A ring of 23 squares around 2/5 of a flux quantum

· · A B · · ·
C D E F · · ·
G ○ ○ H · · ·
I ○ ○ J K · ·
L M ○ N O P Q
R S T U V · ·
· · W · · · ·

A flux f = 2/5 threads the hole ○, and the lettered unit squares are field-free, with Neumann walls. Bound the lowest eigenvalue λ₁ of the continuum magnetic Laplacian.

Bounds, including those on the difference between two levels, are rounded outwards (lower ones down, upper ones up). Gaps and that difference come from the printed bounds.

For an upper bound, let ψ have constant modulus, and let its phase change only across the strips from the hole to the outside: D, G, H and I of length 1; AE, JK, LM, MS and TW of length 2; NOPQ of length 4. They cross at right angles in M, and add like resistors, to Σ1/length = 27/4, so λ₁ ≤ (4π/5)²/(23×27/4) ≤ 0.0407.

From below, split ψ into its means on the squares and a remainder, which costs at least π². That gives 1/λ₁ ≤ 1/a + 1/π², where a is the lowest level of the squares' graph Laplacian, with the phase 4π/5 on ST. Less 0.0209, that matrix has these Gaussian pivots:

square | neighbours | diagonal | pivot
A | B E | 1.9791 | 1.979
B | A F | 1.9791 | 1.474
C | D G | 1.9791 | 1.979
D | C E | 1.9791 | 1.474
E | A D F | 2.9791 | 1.622
F | B E H | 2.9791 | 1.189
G | C I | 1.9791 | 1.160
H | F J | 1.9791 | 1.089
I | G L | 1.9791 | 1.078
J | H K N | 2.9791 | 2.028
K | J O | 1.9791 | 1.486
L | I M R | 2.9791 | 2.032
M | L S | 1.9791 | 1.487
N | J O U | 2.9791 | 2.314
O | K N P V | 3.9791 | 2.532
P | O Q | 1.9791 | 1.584
Q | P | 0.9791 | 0.348
R | L S | 1.9791 | 1.317
S | M R T | 2.9791 | 0.953
T | S U W | 2.9791 | 1.929
U | N T V | 2.9791 | 1.872
V | O U | 1.9791 | 0.294
W | T | 0.9791 | 0.0018

All 23 are positive, so a > 0.0209 and λ₁ ≥ 0.0208. On Crouzeix–Raviart triangles of diameter h:

h | edges | Liu's bound | linear Ritz | gap/Ritz | time
1 | 157 | 0.0227 | 0.0282 | 20% | 20 ms
1/2 | 590 | 0.0241 | 0.0263 | 8.4% | 30 ms
1/4 | 2284 | 0.02471 | 0.02556 | 3.3% | 60 ms
1/8 | 8984 | 0.02496 | 0.02530 | 1.3% | 0.3 s

Given Liu's bound on a higher level, Lehmann–Goerisch with quartic elements encloses two.

f | graph bound | given | λ₁ | λ₂ | strips' bound
1/12 | 0.000983 | λ₃ ≥ 0.179 | 0.001178 to 0.001179 | 0.1348 to 0.1349 | π²/5589 ≤ 0.00177
1/6 | 0.00390 | λ₃ ≥ 0.197 | 0.004684 to 0.004685 | 0.1155 to 0.1156 | 4π²/5589 ≤ 0.00707
1/4 | 0.00869 | λ₃ ≥ 0.213 | 0.01041 to 0.01042 | 0.09651 to 0.09652 | π²/621 ≤ 0.0159
1/3 | 0.0150 | λ₃ ≥ 0.226 | 0.01811 to 0.01812 | 0.07893 to 0.07895 | 16π²/5589 ≤ 0.0283
2/5 | 0.0208 | λ₃ ≥ 0.233 | 0.02512 to 0.02513 | 0.06677 to 0.06678 | 64π²/15525 ≤ 0.0407
5/12 | 0.0223 | λ₃ ≥ 0.235 | 0.02684 to 0.02685 | 0.06416 to 0.06417 | 25π²/5589 ≤ 0.0442
1/2 | 0.0267 | λ₃ ≥ 0.238 | 0.03212 to 0.03213 | 0.05685 to 0.05686 | 4π²/621 ≤ 0.0636

At f = 1/2 they avoid crossing by 0.0247 to 0.0248, and the lower quartic state has these probabilities, in percent and uncertified:

  ·   · 2.4 2.8   ·   ·   ·
0.1 0.7 2.1 3.2   ·   ·   ·
0.1   ○   ○ 4.7   ·   ·   ·
1.0   ○   ○ 6.3 7.0   ·   ·
2.4 3.2   ○ 6.9 7.4 8.3 8.8
3.3 4.0 5.5 6.7 7.4   ·   ·
  ·   · 5.7   ·   ·   ·   ·